Symmetry sectors of hard-core bosons on a bow tie

The bonds ⟨ij⟩ are 1–2, 1–3, 2–3, 3–4, 3–5, 4–5. N bosons, at most one to a site, have H = Σ [V nᵢnⱼ + t(bᵢ†bⱼ + bⱼ†bᵢ)]. Enclose the lowest eigenvalue E₀, and find its symmetry, for
  (a) N = 2; t = 1; V = 8
  (b) N = 2; t = 3; V = −2
  (c) N = 2; t = 1; V = 4
  (d) N = 2; t = 1; V = −4

Bounds are rounded outwards (lower ones down, upper ones up), and the distance from E₀ to the levels of any other sector is rounded down.

(a) Split the 10 states by their signs under the site swap (1 2)(4 5) and the site swap (1 4)(2 5). In a sector, the amplitudes of a few configurations fix the rest, and each row below gives Hψ at one of them.

Sector (+ +), on 11000, 10100, 10010, 10001: [[8, 2, 0, 0], [1, 9, 1, 1], [0, 2, 0, 2], [0, 2, 2, 0]]. Its characteristic polynomial is x⁴ − 17x³ + 62x² + 92x − 216 = (x + 2)(x³ − 19x² + 100x − 108). At x = 1 − u, x³ − 19x² + 100x − 108 is −(u³ + 16u² + 65u + 26), which has no zero for u ≥ 0. The lowest root is −2.

Sector (+ −), on 11000, 10100: [[8, 2], [1, 9]]. Each diagonal entry, less the sizes of the rest of its row, gives the start of a Gershgorin disc: 6, 8. So no level is below 6.

Sector (− +), on 10100, 10010: [[7, 1], [2, 0]]. Its polynomial is x² − 7x − 2. The lowest root is 7/2 − √57/2 ≈ −0.2749.

Sector (− −), on 10100, 10001: [[7, 1], [2, 0]]. Its polynomial is that of (− +).

So E₀ = −2, in sector (+ +). Every level of the other sectors is at least 1.72 higher.

(b) Split the 10 states by their signs under the site swap (1 2)(4 5) and the site swap (1 4)(2 5).

Sector (+ +), on 11000, 10100, 10010, 10001: [[−2, 6, 0, 0], [3, 1, 3, 3], [0, 6, 0, 6], [0, 6, 6, 0]]. Its polynomial is x⁴ + x³ − 92x² − 324x + 288 = (x + 6)(x³ − 5x² − 62x + 48). At x = −6.3 − u, x³ − 5x² − 62x + 48 is −(u³ + 23.9u² + 120.07u + 9.897), and at x = −6.2 it has the other sign, 1.872. The factor x + 6 vanishes at −6. So the lowest root lies between −6.3 and −6.2.

Sector (+ −), on 11000, 10100: [[−2, 6], [3, 1]]. Its polynomial is x² + x − 20 = (x − 4)(x + 5). The lowest root is −5.

Sector (− +), on 10100, 10010: [[−5, 3], [6, 0]]. Its polynomial is x² + 5x − 18. The lowest root is −5/2 − √97/2 ≈ −7.4244.

Sector (− −), on 10100, 10001: [[−5, 3], [6, 0]]. Its polynomial is that of (− +).

So E₀ = −5/2 − √97/2 ≈ −7.4244, in sectors (− +) and (− −). Every level of the other sectors is at least 1.12 higher. A bound from the fully symmetric sector alone would have been false.

(c) Split the 10 states by their signs under the site swap (1 2)(4 5) and the site swap (1 4)(2 5).

Sector (+ +), on 11000, 10100, 10010, 10001: [[4, 2, 0, 0], [1, 5, 1, 1], [0, 2, 0, 2], [0, 2, 2, 0]]. Its polynomial is x⁴ − 9x³ + 10x² + 44x − 40 = (x + 2)(x³ − 11x² + 32x − 20). At x = −u, x³ − 11x² + 32x − 20 is −(u³ + 11u² + 32u + 20). The lowest root is −2.

Sector (+ −), on 11000, 10100: [[4, 2], [1, 5]]. Gershgorin's discs start at 2, 4. So no level is below 2.

Sector (− +), on 10100, 10010: [[3, 1], [2, 0]]. Its polynomial is x² − 3x − 2. The lowest root is 3/2 − √17/2 ≈ −0.5616.

Sector (− −), on 10100, 10001: [[3, 1], [2, 0]]. Its polynomial is that of (− +).

So E₀ = −2, in sector (+ +). Every level of the other sectors is at least 1.43 higher.

(d) Split the 10 states by their signs under the site swap (1 2)(4 5) and the site swap (1 4)(2 5).

Sector (+ +), on 11000, 10100, 10010, 10001: [[−4, 2, 0, 0], [1, −3, 1, 1], [0, 2, 0, 2], [0, 2, 2, 0]]. Its polynomial is x⁴ + 7x³ + 2x² − 52x − 72 = (x + 2)(x³ + 5x² − 8x − 36). At x = −5.21 − u, x³ + 5x² − 8x − 36 is −(u³ + 10.63u² + 21.3323u + 0.0202…), and at x = −5.2 it is 0.192. The factor x + 2 vanishes at −2. So the lowest root lies between −5.21 and −5.2.

Sector (+ −), on 11000, 10100: [[−4, 2], [1, −3]]. Its polynomial is x² + 7x + 10 = (x + 2)(x + 5). The lowest root is −5.

Sector (− +), on 10100, 10010: [[−5, 1], [2, 0]]. Its polynomial is x² + 5x − 2. The lowest root is −5/2 − √33/2 ≈ −5.3723.

Sector (− −), on 10100, 10001: [[−5, 1], [2, 0]]. Its polynomial is that of (− +).

So E₀ = −5/2 − √33/2 ≈ −5.3723, in sectors (− +) and (− −). Every level of the other sectors is at least 0.16 higher. A bound from the fully symmetric sector alone would have been false.